Band minimum with Rashba spin–orbit coupling and a Zeeman term, in a rectangular lattice with plane group pg

A spin-½ particle in the infinite plane has H = p² + 0.6 p₁σy − 0.6 p₂σx + 0.2 σz + V, where p₁ and p₂ are the components of −i∇ along ∇x and across it (on the side of ∇y), and

V = −0.5 C₁ + C₂ + 0.8 C₃
C₁ = cos x
C₂ = sin x sin y
C₃ = cos x sin 2y

The coordinates are the phases bᵢ·r of the cell's reciprocal basis, so ∇² = ∂x² + 0.75∂y², with energies in units of ħ²b₁²/2m. Reciprocal vectors G = (h, j) have integer entries, and |G|² = h² + 0.75j². Bound its least energy E₁ over all Bloch vectors. Γ is the point k = 0.

Bounds are rounded outwards (lower ones down, upper ones up), and squared distances are rounded up. Percentages come from the printed numbers.

Term by term V ≥ −(0.5×1 + 1×1 + 0.8×1) = −2.3, and subdividing the cell proves V ≥ v = −1.5. First bound E₀, the least energy of p² + V, whose eigenfunction is positive and so fully symmetric.

function | t = p² | mean square
f₁ = 1 | 0 | 1
f₂ = cos x | 1 | 1/2
f₃ = sin x sin y | 1.75 | 1/4
f₄ = cos 2y | 3 | 1/2
f₅ = cos 2x | 4 | 1/2
f₆ = cos x sin 2y | 4 | 1/4
f₇ = sin 2x sin y | 4.75 | 1/4
f₈ = sin 2x cos y | 4.75 | 1/4
f₉ = cos 2x cos 2y | 7 | 1/4
f₁₀ = sin 2x cos 3y | 10.75 | 1/4

C₁f₁ = f₂
C₂f₁ = f₃
C₃f₁ = f₆
Vf₁ = −0.5 f₂ + f₃ + 0.8 f₆
C₁f₃ = (1/2) f₇
C₂f₃ = (1/4) f₁ − (1/4) f₄ − (1/4) f₅ + (1/4) f₉
C₃f₃ = (1/4) f₈ − (1/4) f₁₀
Vf₃ = 0.25 f₁ − 0.25 f₄ − 0.25 f₅ − 0.25 f₇ + 0.2 f₈ + 0.25 f₉ − 0.2 f₁₀

Orthogonal to f₁ and f₃, p² + V ≥ t + v ≥ 1 − 1.5 = −0.5. So E = −0.722 is a lower bound if the Schur complement of p² + V − E on f₁ and f₃ is nonnegative. Each other function lowers that by at most the product of its couplings over t + v − E, which leaves [[a, b], [b, c]], with
a = 0.722 − 0.125/0.222 − 0.16/3.222 ≥ 0.1092
c = 0.618 − 0.03125/2.222 − 0.03125/3.222 − 0.025625/3.972 − 0.015625/6.222 − 0.01/9.972 ≥ 0.5842
b = 0.25
As a > 0 and ac ≥ b², E₀ ≥ −0.722. From above, f₁ + u f₃ has energy (0.5 u + 0.4375 u²)/(1 + 0.25 u²), and u = −0.53 gives E₀ ≤ −0.132. More functions give −0.2777 ≤ E₀ ≤ −0.2776.

Without V the least energy is min [p² − √(0.36 p² + 0.04)] = −0.2, so E₁ ≥ −1.700. Multiplying the minimizing spinor plane wave by that eigenfunction gives E₁ ≤ E₀ − 0.2 ≤ −0.477. Completing squares, H = (p₁ + 0.3σy)² + (p₂ − 0.3σx)² − 0.18 + 0.2σz + V. A gauge field, even a matrix one, can't bring the kinetic energy below that of the spinor's modulus, so this diamagnetic inequality gives E₁ ≥ E₀ − 0.18 − 0.2 ≥ −0.658. Or give a share s of p² to the spin terms and the rest to V, and add the two parts' least energies. These rows include the best of s = 0.1, 0.2, …, 0.9:

s | spin part ≥ | lattice part ≥ | E₁ ≥
0.2 | −0.473 | −0.333 | −0.806
0.4 | −0.270 | −0.411 | −0.681
0.6 | −0.217 | −0.534 | −0.751

V's symmetries, with the spin turned to match and time reversed for each reflection, leave 1/2 of the zone, a quadrilateral with corners X = (1/2, 0), X′ = (−1/2, 0), S = (1/2, 1/2) and S′ = (−1/2, 1/2). Keep 142 spinor waves, and use H ≥ p² − 0.6 |p| − 1.7 on the rest, with |p| ≥ |G| − max |k|, in a Schur complement at energy 0.5, to get a lower matrix. Cut the domain into cells, and let μ be the lower matrix's least eigenvalue at k, which is at most the lowest band there. For any point c, μ − |k − c|² is concave in k, so its least value at the corners bounds the whole cell. With rounded entries, eight triangles give E₁ ≥ −0.589:

corners | μ there | c | squared distance to c | least difference
(−1/4, 1/8), X′, S′ | −0.516, −0.511, −0.445 | (−0.4, 0.16) | 0.024, 0.030, 0.097 | −0.542
(0, 0), X′, (0, 1/4) | −0.523, −0.511, −0.513 | (−0.24, 0.1) | 0.066, 0.076, 0.075 | −0.589
(0, 1/4), (−1/4, 1/8), S′ | −0.513, −0.516, −0.445 | (−0.19, 0.35) | 0.044, 0.042, 0.113 | −0.558
(0, 1/4), (0, 1/2), S′ | −0.513, −0.467, −0.445 | (−0.19, 0.35) | 0.044, 0.053, 0.113 | −0.558
(0, 1/4), S, (0, 1/2) | −0.513, −0.445, −0.467 | (0.19, 0.35) | 0.044, 0.113, 0.053 | −0.558
(1/4, 1/8), S, (0, 1/4) | −0.516, −0.445, −0.513 | (0.19, 0.35) | 0.042, 0.113, 0.044 | −0.558
X, (0, 0), (0, 1/4) | −0.511, −0.523, −0.513 | (0.24, 0.1) | 0.076, 0.066, 0.075 | −0.589
X, S, (1/4, 1/8) | −0.511, −0.445, −0.516 | (0.4, 0.16) | 0.030, 0.097, 0.024 | −0.542

Ritz's value at Γ gives E₁ ≤ −0.52262. The slack is the distance to the best upper bound, as a share of E₀ − E₁ ≈ 0.245. Now bisect the worst cell repeatedly, each half keeping its parent's bound if that is better. Here the corner values and distances aren't rounded.

method | E₁ ≥ | slack | time
diamagnetic | −0.658 | 55% | –
sharing, s = 0.4 | −0.681 | 65% | –
two triangles | −0.780 | 105% | 54 ms
eight triangles | −0.587 | 26% | 0.3 s
30 triangles | −0.5317 | 3.7% | 1.1 s
120 triangles | −0.52273 | 0.045% | 4.4 s

So −0.52273 ≤ E₁ ≤ −0.52262. The spin terms gain between 1.22 and 1.23 times what they do without V. At other couplings:

spin–orbit terms times | E₀ − E₁ | without V | a near-best k
0.5 | [0.210, 0.211] | 0.200 | (0, 0)
1 | [0.244, 0.246] | 0.200 | (0, 0)
1.5 | [0.356, 0.357] | 0.252 | (0.48, 0.24)